Raising a lower bound with dressed operators: 5 electrons in 4 orbitals of CH₂=CHCH₂···Cl···OOH with Cl 2.47 Å from C2 and 1.91 Å from O10

The reacting complex CH₂=CHCH₂···Cl···OOH, with Cl 2.47 Å from C2 and 1.91 Å from O10, in a straight line. We keep 5 electrons in 4 localized ROHF/6-31G orbitals of the doublet, and freeze the other 52. Filled in the mean field: 1 = σ(Cl–C2), 2 = p(Cl). Half filled: 3 = p(O10). Empty: 4 = σ*(Cl–C2).

Let a_p and b_p remove an up and a down electron from orbital p, and E_pq = a_p†a_q + b_p†b_q. Then H = Σ h_pq E_pq + ½ Σ (pq|rs) (E_pq E_rs − δ_qr E_ps) is defined by these rounded integrals, with h_pq = h_qp and (pq|rs) = (qp|rs) = (rs|pq). Any others are set to zero. That can drop small repulsion integrals. With that and the rounding, this H is only a model of the active space. Energies are in millihartree.
h11 = −1783, h22 = −1938, h33 = −1561, h44 = −1407, h12 = −1, h14 = −294
(11|11) = 427, (11|22) = 372, (11|33) = 205, (11|44) = 408, (22|22) = 526, (22|33) = 254, (22|44) = 330, (33|33) = 762, (33|44) = 218, (44|44) = 443
(12|12) = 18, (14|14) = 137, (24|24) = 13, (34|34) = 4
(11|14) = 14, (22|14) = 117, (33|14) = 60, (44|14) = −43
(12|24) = 14

E₀ is the lowest energy of this finite-basis H for 5 electrons with total spin 1/2. ⟨H⟩ is linear in the moments γ_pq = ⟨E_pq⟩ and Γ(pq|rs) = ⟨E_pq E_rs⟩ − δ_qr γ_ps, the spin-free one- and two-electron reduced density matrices (RDMs). As H is real, we can take the state to be real, with γ_pq = γ_qp and Γ(pq|rs) = Γ(rs|pq) = Γ(qp|sr). Minimizing ⟨H⟩ over all values of the moments that meet a chosen set of necessary conditions is a semidefinite program, and gives a lower bound (the variational 2-RDM method, or bootstrap).

Our operators are the excitations E_pq, the triplet excitations M_pq = √6 b_p†a_q, the singlet pairs S_pq = b_q a_p + b_p a_q, the triplet pairs T_pq = √6 a_q a_p, the hole pairs S† and T†, and c_p = √2 a_p and c†. The square roots only clear fractions. Averaging a state over all directions of its spin leaves γ and Γ unchanged, so we always do so, for trial states too. Then γ and Γ determine the averages of our operators' products. Normal ordering gives
⟨E_pq†E_rs⟩ = δ_pr γ_qs + Γ(qp|rs)
⟨M_pq†M_rs⟩ = 3δ_pr γ_qs − Γ(qp|rs) − 2Γ(qs|rp)
⟨S_pq†S_rs⟩ = Γ(pr|qs) + Γ(ps|qr)
⟨T_pq†T_rs⟩ = Γ(pr|qs) − Γ(ps|qr)
For holes, add 2δ_pq w_rs + 2δ_rs w_pq − δ_ps w_rq − δ_rq w_ps to each Γ(pq|rs), where w = δ − γ.

The N-representability conditions that we impose are:
- Sum rules, two for the number of electrons and one for the total spin: Σ γ_pp = 5, Σ_r Γ(pq|rr) = 4γ_pq and Σ Γ(pq|qp) = −4.
- Box bounds: 0 ≤ γ_pp ≤ 2, 0 ≤ Γ(pp|qq) ≤ 4, and any other γ is within ±1 and Γ within ±2.
- ⟨A†A⟩ ≥ 0 for each single operator A above.
- The square O†O has ⟨O†O⟩ ≥ 0 for every real combination O of the operators in a chosen basis, so that their moment matrix ⟨A†B⟩ is positive semidefinite. It has a block for each type of operator, and the constant 1 counts as type E. Complete blocks give the P (S, T), Q (S†, T†) and G (E, M) conditions.

This H is small enough to diagonalize, so we do that first. To make a trial state, we take the main kets of the exact lowest state, and optimize and round their amplitudes. This trial state, which we don't normalize, gives an upper bound. In its kets, pq creates the singlet pair a_p†b_q† + a_q†b_p†, pp creates a_p†b_p†, and a lone p creates a_p†.
ψ = 50|11 22 3⟩ − 11|22 44 3⟩ − |14 22 3⟩
Its energy is U ≈ −5708.930, and its correlation energy, counted from its first ket, is 29. The orbitals hold 1.91, 2.00, 1.00 and 0.09 electrons. By the gap we mean U minus the lower bound, and by a gain or loss a rise or fall of the lower bound. We also solve with complete blocks beforehand, and use that bound and E₀ to judge our progress and decide when to stop.

We start with these operators in the basis:
Complete blocks: S†
The bound is then −6165.

The solver's cost grows with the size of the moment matrix, so here we add dressed operators: fixed combinations of up to 7 terms, each of which takes only one row. To find candidates, we take the matrix that each block would have if it were complete, as 1 − θ times its value at the minimizer plus θ times its value in ψ. We search it for small submatrices with a negative eigenvalue, and round the lowest eigenvectors of the most promising. There are three ways to use each: imposing only its own square, adding it to the basis as one operator, so that it can mix with the others in its block, and adding each of its terms separately. Each way includes the one before. At each step we try each candidate as one operator, and keep the one that gains most. Afterwards we compare the three ways for the winner and a random sample of the others. Choices are made before rounding, and ties or very near ties are broken arbitrarily. Gains, losses and computed bounds follow from the rounded gaps, so a very small gain or loss shows as zero. Moments, matrix entries, weights and other diagnostics are each rounded from unrounded values, so they can disagree in the last digits, or show as zero when small. Numbers are computed in floating point unless they are called proved. Proved bounds are rounded outwards, and the windows between them come from the printed numbers, as do percentages. By the minimizer we mean the optimal moments, taken near their analytic centre if they aren't unique.

Step 1. The gap is 456. We try 19 candidates, and show 5.
The minimizer has Γ(12|24) = 1.36 (0.03 in ψ; coefficient 28 in ⟨H⟩, counting every term with this moment), γ14 = 1 (−0.03 in ψ; coefficient −588 in ⟨H⟩), γ11 = 1.88, γ44 = 0.12, Γ(12|21) = −1.86 and Γ(24|42) = −0.10. For O = E21 − E24,
⟨O†O⟩ = [γ11 + Γ(12|21)] + [γ44 + Γ(24|42)] − 2[γ14 + Γ(12|24)] = 0.02 + 0.02 − 4.72 = −4.68, against 0 in ψ.
θ | O | ⟨O†O⟩ | in ψ | gain from its square | as one operator | as separate terms
0 | E21 − E24 | −4.7 | 0 | 197 | 197 | 197
0 | E14 − E44 − 0.8 E33 + 0.8 E41 | −11 | 1.7 | 333 | 333 | 409
0 | M14 + 0.8 M44 + 0.7 M22 + 0.5 M12 | −13 | 0.3 | 101 | 101 | 395
0 | M14 + M44 | −8.4 | 0.23 | 235 | 235 | 235
0 | T34 + 0.7 T13 | −2.6 | 1.6 | 68 | 68 | 75
We keep E14 − E44 − 0.8 E33 + 0.8 E41.

The dual solution is a certificate: it writes ⟨H⟩ as the bound plus nonnegative terms, such as weighted squares. A term's slack is its value in ψ, so the slacks add up to the gap and show where the bound, or ψ, falls short. In a tight certificate, an operator's square can therefore have a large weight only if the operator nearly annihilates ψ. A certificate's split into squares isn't unique, so squares that we quote in different places can come from different splits.

Step 2. The gap is 122.9. We try 26 candidates, and show 5.
Slack in each block or other part of the certificate, leaving out any that rounds to zero: box bounds 34, single operators 5, E 59, S† 25.
Terms with most slack, taking at most one from each block: the square of E14 − E44 − 0.8 E33 + 0.8 E41 with weight 34 has 59; 13(2 − Γ(14|22)) has 27.
The minimizer has γ14 = 0.66 (−0.03 in ψ; coefficient −588 in ⟨H⟩) and Γ(13|34) = 1.64 (0.01 in ψ; coefficient 0 in ⟨H⟩). For A = T13† and B = T34†,
⟨A†A⟩ = 6 − 3γ11 − 3γ33 + Γ(11|33) − Γ(13|31) = 0.10
⟨A†B⟩ = 3γ14 + Γ(13|34) − Γ(14|33) = 4.65, ⟨B†B⟩ = 6 − 3γ33 − 3γ44 + Γ(33|44) − Γ(34|43) = 2.89
So O = A − 0.7B has ⟨O†O⟩ = −5.0, against 1.6 in ψ.
θ | O | ⟨O†O⟩ | in ψ | gain from its square | as one operator | as separate terms
0 | E14 − E44 | −1.8 | 0.26 | 43.3 | 55.4 | 73.8
0.7 | M11 + M21 | −5.8 | <0.01 | 2.0 | 2.0 | 2.0
0.7 | S14 − S44 − 0.2 S11 | −4.7 | 0 | 47.7 | 47.7 | 54.3
0.7 | S14 − 0.9 S44 | −3.7 | 0.12 | 48.7 | 48.7 | 49.7
0 | T13† − 0.7 T34† | −5.0 | 1.6 | 22.3 | 22.3 | 26.0
We keep E14 − E44.

If a square averages to −v at the minimizer, forcing it up to zero should raise the bound by about kv²/2, where k is its stiffness. A new operator often gains more than that, since it allows other squares too. One extra solve gives the stiffness of every square: 1/k = gᵀ(∇²Φ)⁻¹g, where g is the gradient of that average with respect to the independent moments, and Φ = −μ Σ log det is the interior-point solver's barrier, summed over the blocks and scalar inequalities, at the central path's point with μ = gap/200. These estimates can be a poor guide, so we leave them out at steps where box bounds account for much of the gap, and out of a step's table if that has an estimate far above the gap.

Step 3. The gap is 67.5. We try 20 candidates, and show 4.
The minimizer has Γ(14|22) = −1.86 (−0.06 in ψ; coefficient 234 in ⟨H⟩) and Γ(12|24) = 1.48 (0.03 in ψ; coefficient 28 in ⟨H⟩). For A = T24, B = T14 and C = T12,
⟨A†A⟩ = Γ(22|44) − Γ(24|42) = 0.34
⟨A†B⟩ = Γ(12|44) − Γ(14|42) = 1, ⟨B†B⟩ = Γ(11|44) − Γ(14|41) = 0
⟨A†C⟩ = Γ(12|24) − Γ(14|22) = 3.34, ⟨B†C⟩ = Γ(11|24) − Γ(12|41) = 0, ⟨C†C⟩ = Γ(11|22) − Γ(12|21) = 5.65
So O = A − 0.6B − 0.5C has ⟨O†O⟩ = −2.8, against 1.6 in ψ.
θ | O | ⟨O†O⟩ | in ψ | k | kv²/2 | gain from its square | as one operator | as separate terms
0 | E14 − 0.9 E33 + 0.8 E22 + 0.6 E41 | −6.4 | 0.70 | 1.6 | 33 | 22.7 | 37.1 | 54.9
0 | S14 − S24 | −1.8 | 0.09 | 2.0 | 3.2 | 1.8 | 1.8 | 1.8
0.7 | S14 − 0.9 S24 | −1.6 | 0.08 | 2.5 | 3.2 | 1.8 | 1.8 | 1.8
0 | T24 − 0.6 T14 − 0.5 T12 | −2.8 | 1.6 | 0.11 | 0.4 | 0.0 | 0.0 | 9.6
We keep E14 − 0.9 E33 + 0.8 E22 + 0.6 E41. To see why E33 and E22 go together, note that E33|11 22 3⟩ = 0.5 E22|11 22 3⟩. So this ket of ψ is annihilated by E33 − 0.5 E22. Its square averages to 0 in ψ, against 1.0 for E33 alone.

Step 4. The gap is 30.4. We try 17 candidates, and show 5.
The minimizer has γ12 = 1 (0.00 in ψ; coefficient −2 in ⟨H⟩). For A = T14† and B = T24†,
⟨A†A⟩ = 6 − 3γ11 − 3γ44 + Γ(11|44) − Γ(14|41) = 0
⟨A†B⟩ = −3γ12 + Γ(12|44) − Γ(14|42) = −2, ⟨B†B⟩ = 6 − 3γ22 − 3γ44 + Γ(22|44) − Γ(24|42) = 0
So O = A + B has ⟨O†O⟩ = −4.0, against 0 in ψ.
θ | O | ⟨O†O⟩ | in ψ | k | kv²/2 | gain from its square | as one operator | as separate terms
0 | E12 + 0.9 E21 − 0.8 E44 − 0.5 E11 − 0.3 | −4.8 | 1.9 | 0.043 | 0.5 | 0.3 | 1.6 | 29.5
0.7 | E12 − E44 + 0.7 E21 − 0.5 E11 + 0.3 E22 | −3.9 | 0.34 | 0.037 | 0.3 | 0.1 | 1.2 | 29.5
0 | S14 − 0.6 S44 | −0.55 | 0.048 | 99 | 15 | 16.2 | 16.2 | 16.9
0.7 | T14 − 0.5 T24 | −0.77 | 0.070 | 0.11 | <0.1 | 0.0 | 0.0 | 0.0
0 | T14† + T24† | −4.0 | 0 | 0.027 | 0.2 | 0.0 | 0.0 | 0.0
We keep S14 − 0.6 S44. Since S44 takes an electron from the nearly empty σ*(Cl–C2), it nearly annihilates ψ, and its square averages to only 0.18 there.

Step 5. The gap is 14.20. We try 15 candidates, and show 5.
The minimizer has Γ(11|12) = 1 (0.00 in ψ; coefficient 0 in ⟨H⟩), γ11 = 1.85, Γ(11|11) = 1.85, Γ(11|22) = 3.70 and Γ(12|21) = −1.85. For O = M11 + M21,
⟨O†O⟩ = [3γ11 − 3Γ(11|11)] + [3γ11 − 2Γ(11|22) − Γ(12|21)] − 6Γ(11|12) = 0.00 + 0.00 − 6.00 = −6.00, against less than 0.01 in ψ.
θ | O | ⟨O†O⟩ | in ψ | k | kv²/2 | gain from its square | as one operator | as separate terms
0 | E12 − 0.6 E44 − 0.4 E11 | −1.9 | 0.77 | 0.15 | 0.27 | 0.37 | 1.72 | 7.56
0.7 | E21 − E44 + 0.9 E12 − 0.2 E11 | −4.3 | 0.41 | 0.015 | 0.14 | 0.12 | 1.19 | 7.66
0 | M11 + M21 | −6.0 | <0.01 | 1.1 | 20 | 1.99 | 1.99 | 1.99
0.7 | S14 − 0.8 S24 | −1.5 | 0.06 | 17 | 19 | 1.84 | 1.84 | 2.55
0.7 | T14 − 0.6 T24 | −1.0 | 0.10 | 0.038 | 0.02 | 0.00 | 0.00 | 0.00
We keep M11 + M21. Since M21 puts an electron into the nearly full p(Cl), it nearly annihilates ψ, and its square averages to about 0 there.

Step 6. The gap is 12.21. We try 9 candidates, and show 5.
Terms with most slack: the square of E14 − 0.74 E44 − 0.47 E33 + 0.39 E41 + … with weight 45 has 7.8; the square of S14 − 0.6 S44 with weight 59 has 2.8.
The minimizer has γ14 = 0.18 (−0.03 in ψ; coefficient −588 in ⟨H⟩), Γ(14|14) = −0.53 (−0.42 in ψ; coefficient 137 in ⟨H⟩), Γ(14|44) = 0.048 (0.01 in ψ; coefficient −86 in ⟨H⟩), γ11 = 1.85, γ44 = 0.152, Γ(11|44) = 0.01, Γ(14|41) = 0.01 and Γ(44|44) = 0.13. For O = M14 + 0.9 M44 − 0.3 M41,
⟨O†O⟩ = [3γ44 − 2Γ(11|44) − Γ(14|41)] + 0.81[3γ44 − 3Γ(44|44)] + 0.09[3γ11 − 2Γ(11|44) − Γ(14|41)] − 5.4Γ(14|44) + 1.8Γ(14|14) − 0.54[3γ14 − 3Γ(14|44)] = 0.43 + 0.05 + 0.50 − 0.26 − 0.95 − 0.21 = −0.44, against 0.055 in ψ.
θ | O | ⟨O†O⟩ | in ψ | k | kv²/2 | gain from its square | as one operator | as separate terms
0.7 | E21 − E24 | −0.10 | 0 | 460 | 2.3 | 2.21 | 2.21 | 2.29
0 | E14 + 0.3 E41 − 0.3 E44 − 0.1 E11 | −0.088 | 0.083 | 600 | 2.3 | 1.76 | 4.86 | 11.30
0.7 | E14 − 0.7 E44 − 0.6 E11 + 0.6 E22 + 0.3 E41 | −0.22 | 0.015 | 350 | 8.5 | 8.45 | 10.16 | 11.30
0 | M14 + 0.9 M44 − 0.3 M41 | −0.44 | 0.055 | 32 | 3.1 | 1.66 | 1.66 | 5.70
0.7 | M14 + 0.9 M44 − 0.2 M41 | −0.34 | <0.001 | 47 | 2.7 | 1.14 | 1.14 | 5.70
We keep E14 − 0.7 E44 − 0.6 E11 + 0.6 E22 + 0.3 E41. The sum E11 + E44 counts the electrons in σ(Cl–C2) and σ*(Cl–C2) together, and that number fluctuates much less than its parts: its variance is 0 in ψ, against 0.18 for E11 alone.

Step 7. The gap is 2.046. We try 9 candidates, and show 6.
The minimizer has γ14 = −0.051 (−0.030 in ψ; coefficient −588 in ⟨H⟩). For A = T12† and B = T24†,
⟨A†A⟩ = 6 − 3γ11 − 3γ22 + Γ(11|22) − Γ(12|21) = 0
⟨A†B⟩ = 3γ14 + Γ(12|24) − Γ(14|22) = −0.037, ⟨B†B⟩ = 6 − 3γ22 − 3γ44 + Γ(22|44) − Γ(24|42) = 0
So O = A + B has ⟨O†O⟩ = −0.074, against 0 in ψ.
θ | O | ⟨O†O⟩ | in ψ | k | kv²/2 | gain from its square | as one operator | as separate terms
0 | E14 + 0.8 E33 − 0.4 E22 + 0.2 E41 | −0.074 | 0.0023 | 180 | 0.49 | 0.635 | 1.065 | 1.141
0 | M14 − 0.5 M22 − 0.4 M11 − 0.2 M41 + 0.2 M44 | −0.046 | 0.0004 | 3400 | 3.6 | 1.077 | 1.077 | 1.489
0.7 | M14 − 0.5 M22 − 0.2 M41 + 0.2 M44 | −0.037 | 0.0015 | 6100 | 4.2 | 1.088 | 1.088 | 1.466
0.7 | M14 − 0.22 M41 | −0.019 | 0 | 1900 | 0.34 | 0.684 | 0.684 | 0.724
0 | S44 + 0.2 S11 | −0.058 | 0.0015 | 52 | 0.087 | 0.086 | 0.615 | 1.136
0 | T12† + T24† | −0.074 | 0 | 140 | 0.38 | 0.397 | 0.397 | 0.397
We keep M14 − 0.5 M22 − 0.2 M41 + 0.2 M44. Note that M14|22 44 3⟩ = −M41|11 22 3⟩. These kets have amplitudes −11 and 50 in ψ, so they cancel in M14 − 0.22 M41. Its square averages to 0 in ψ, against 0.28 for M14 alone.

Step 8. The gap is 0.958. We try 13 candidates, and show 4.
Slack by part: single operators 0.26, E 0.25, M 0.06, S† 0.39.
Terms with most slack: the square of S22† + 0.42 S33† − 0.14 S11† − 0.11 S14† + … with weight 57 has 0.39; the square of E14 − 0.7 E44 + 0.57 E22 − 0.56 E11 + … with weight 93 has 0.26; the square of E34 with weight 4.0 has 0.19.
The minimizer has Γ(44|44) = 0.063 (0.092 in ψ), Γ(11|11) = 1.91 and Γ(14|14) = −0.401. For O = S44 + 0.2 S11,
⟨O†O⟩ = 2Γ(44|44) + 0.08Γ(11|11) + 0.8Γ(14|14) = 0.126 + 0.153 − 0.321 = −0.042, against 0.0015 in ψ.
θ | O | ⟨O†O⟩ | in ψ | k | kv²/2 | gain from its square | as one operator | as separate terms
0.7 | E14 − 0.7 E24 + 0.2 E41 | −0.022 | 0.0023 | 0.0065 | <0.001 | 0.000 | 0.000 | 0.430
0.7 | M14 − 0.22 M41 | −0.011 | 0 | 1800 | 0.11 | 0.172 | 0.198 | 0.235
0.7 | M14 − 0.4 M24 − 0.3 M44 − 0.22 M41 | −0.023 | 0.0002 | 0.011 | <0.001 | 0.000 | 0.000 | 0.380
0 | S44 + 0.2 S11 | −0.042 | 0.0015 | 51 | 0.045 | 0.044 | 0.044 | 0.052
We keep M14 − 0.22 M41.

Step 9. The gap is 0.760. We try 15 candidates, and show 4.
The minimizer has γ11 = 1.926 (1.907 in ψ) and Γ(22|44) = 0.15 (0.19 in ψ). For A = T24†, B = T12† and C = T14†,
⟨A†A⟩ = 6 − 3γ22 − 3γ44 + Γ(22|44) − Γ(24|42) = 0
⟨A†B⟩ = 3γ14 + Γ(12|24) − Γ(14|22) = 0.015, ⟨B†B⟩ = 6 − 3γ11 − 3γ22 + Γ(11|22) − Γ(12|21) = 0
⟨A†C⟩ = −3γ12 + Γ(12|44) − Γ(14|42) = −0.016, ⟨B†C⟩ = −3γ24 + Γ(11|24) − Γ(12|41) = −0.001, ⟨C†C⟩ = 6 − 3γ11 − 3γ44 + Γ(11|44) − Γ(14|41) = 0
So O = A − 0.7B + 0.7C has ⟨O†O⟩ = −0.042, against 0 in ψ.
θ | O | ⟨O†O⟩ | in ψ | k | kv²/2 | gain from its square | as one operator | as separate terms
0 | E21 − 0.8 E24 − 0.2 E12 | −0.010 | 0.0037 | 3500 | 0.18 | 0.127 | 0.134 | 0.160
0 | M44 + 0.7 M14 + 0.7 M21 + 0.2 M12 − 0.1 M41 − 0.03 M33 | −0.023 | 0.020 | 0.064 | <0.001 | 0.000 | 0.001 | 0.260
0 | T12† − T24† | −0.029 | 0 | 320 | 0.13 | 0.145 | 0.145 | 0.151
0 | T24† − 0.7 T12† + 0.7 T14† | −0.042 | 0 | 0.0013 | <0.001 | 0.000 | 0.000 | 0.153
We keep T12† − T24†.

Step 10. The gap is 0.615. We try 13 candidates, and show 5.
Terms with most slack: the square of S22† + 0.42 S33† − 0.41 S14† + 0.05 S44† + … with weight 60 has 0.36; the square of E34 with weight 4.0 has 0.19.
The minimizer has Γ(14|22) = −0.082 (−0.059 in ψ; coefficient 234 in ⟨H⟩) and Γ(12|24) = 0.041 (0.030 in ψ; coefficient 28 in ⟨H⟩). For A = T12† and B = T24†,
⟨A†A⟩ = 6 − 3γ11 − 3γ22 + Γ(11|22) − Γ(12|21) = 0
⟨A†B⟩ = 3γ14 + Γ(12|24) − Γ(14|22) = 0.0016, ⟨B†B⟩ = 6 − 3γ22 − 3γ44 + Γ(22|44) − Γ(24|42) = 0.0033
So O = A − 0.4B has ⟨O†O⟩ = −0.00075, against 0 in ψ.
θ | O | ⟨O†O⟩ | in ψ | k | kv²/2 | gain from its square | as one operator | as separate terms
0 | M21 + 0.6 M44 + 0.2 M12 | −0.013 | 0.012 | 6.3 | 0.001 | 0.000 | 0.003 | 0.021
0.7 | M21 + 0.7 M11 + 0.7 M44 | −0.014 | 0 | 6.1 | 0.001 | 0.000 | 0.007 | 0.020
0 | M24 − 0.03 M42 | −0.0018 | 0.0051 | 5900 | 0.010 | 0.032 | 0.051 | 0.056
0 | T14† + 0.8 T24† + 0.4 T12† | −0.045 | 0 | 0.0016 | <0.001 | 0.000 | 0.001 | 0.008
0 | T12† − 0.4 T24† | −0.00075 | 0 | 34000 | 0.010 | 0.006 | 0.006 | 0.006
We keep M24 − 0.03 M42.

Step 11. The gap is 0.564. We try 14 candidates, and show 4.
Slack by part: single operators 0.19, E 0.02, M 0.21, S† 0.14.
The minimizer has Γ(34|43) = −0.09 (−0.05 in ψ; coefficient 4 in ⟨H⟩). For A = E34 and B = E31,
⟨A†A⟩ = γ44 + Γ(34|43) = 0
⟨A†B⟩ = γ14 + Γ(13|34) = −0.040, ⟨B†B⟩ = γ11 + Γ(13|31) = 1.00
So O = A + 0.04B has ⟨O†O⟩ = −0.0016, against 0.047 in ψ.
θ | O | ⟨O†O⟩ | in ψ | k | kv²/2 | gain from its square | as one operator | as separate terms
0 | E34 + 0.04 E31 | −0.0016 | 0.047 | 11 | <0.001 | 0.000 | 0.000 | 0.000
0 | M11 − 0.4 M44 − 0.2 M14 + 0.05 M33 | −0.0047 | 0.0090 | 41 | <0.001 | 0.000 | 0.030 | 0.067
0 | T24† + 0.8 T14† − 0.4 T12† | −0.0062 | 0 | 49 | 0.001 | 0.002 | 0.003 | 0.003
0 | T24† + 0.8 T14† | −0.0049 | 0 | 50 | 0.001 | 0.001 | 0.003 | 0.003
We keep M11 − 0.4 M44 − 0.2 M14 + 0.05 M33.

With 11 dressed operators, the bound is −5709.464 and the gap is 0.534. We stop here, because the gap meets our target of 0.549. We did try 13 more candidates, which would have gained up to 0.086, but we leave them out. The operators' squares alone would leave a gap of 2.371, and their separate terms (19 operators) would leave 0.306.
For comparison, a greedy search with up to 11 plain operators picks these, with the gap after each: S14 and S44 → 179.8; T12† and T24† → 10.58; S11 → 2.638; S24 → 0.640; S22 → 0.505; M14 and M41 → 0.436; S33 → 0.407; M44 → 0.398.

Completing every block, which gives all of P, Q and G, would leave a gap of 0.235. Adding the T1 and T2 conditions as well, ⟨O†O + OO†⟩ ≥ 0 for every cubic O, would leave 0.204.

The sum-of-squares certificate for the conditions that we chose, rounded to rational numbers and verified in exact arithmetic, proves E₀ ≥ −5709.464. These are some of its main squares:
weight | operator | slack
102 | S14† + 0.07 S22† − 0.04 S24† + 0.04 S12† + … | 0.01
73 | E14 − 0.72 E44 − 0.64 E11 + 0.61 E22 + … | 0.05
45 | S24† − 0.32 S12† − 0.2 S11† + 0.1 S22† + … | 0.01
35 | S22† + 0.15 S11† + 0.14 S12† + 0.06 S44† | 0.11
31 | S12† − 0.04 S11† + … | 0.004
26 | S11† + 0.21 S44† | 0.01
The sum E11 + E44 counts the electrons in σ(Cl–C2) and σ*(Cl–C2) together, and that number fluctuates much less than its parts: its variance is 0 in ψ, against 0.18 for E44 alone.

With the trial state, we have proved −5709.464 ≤ E₀ ≤ −5708.930, a window of 0.534, or 1.8% of ψ's correlation energy. Our earlier diagonalization gave E₀ ≈ −5709.134, so the lower bound is off by 0.330 and the upper by 0.204.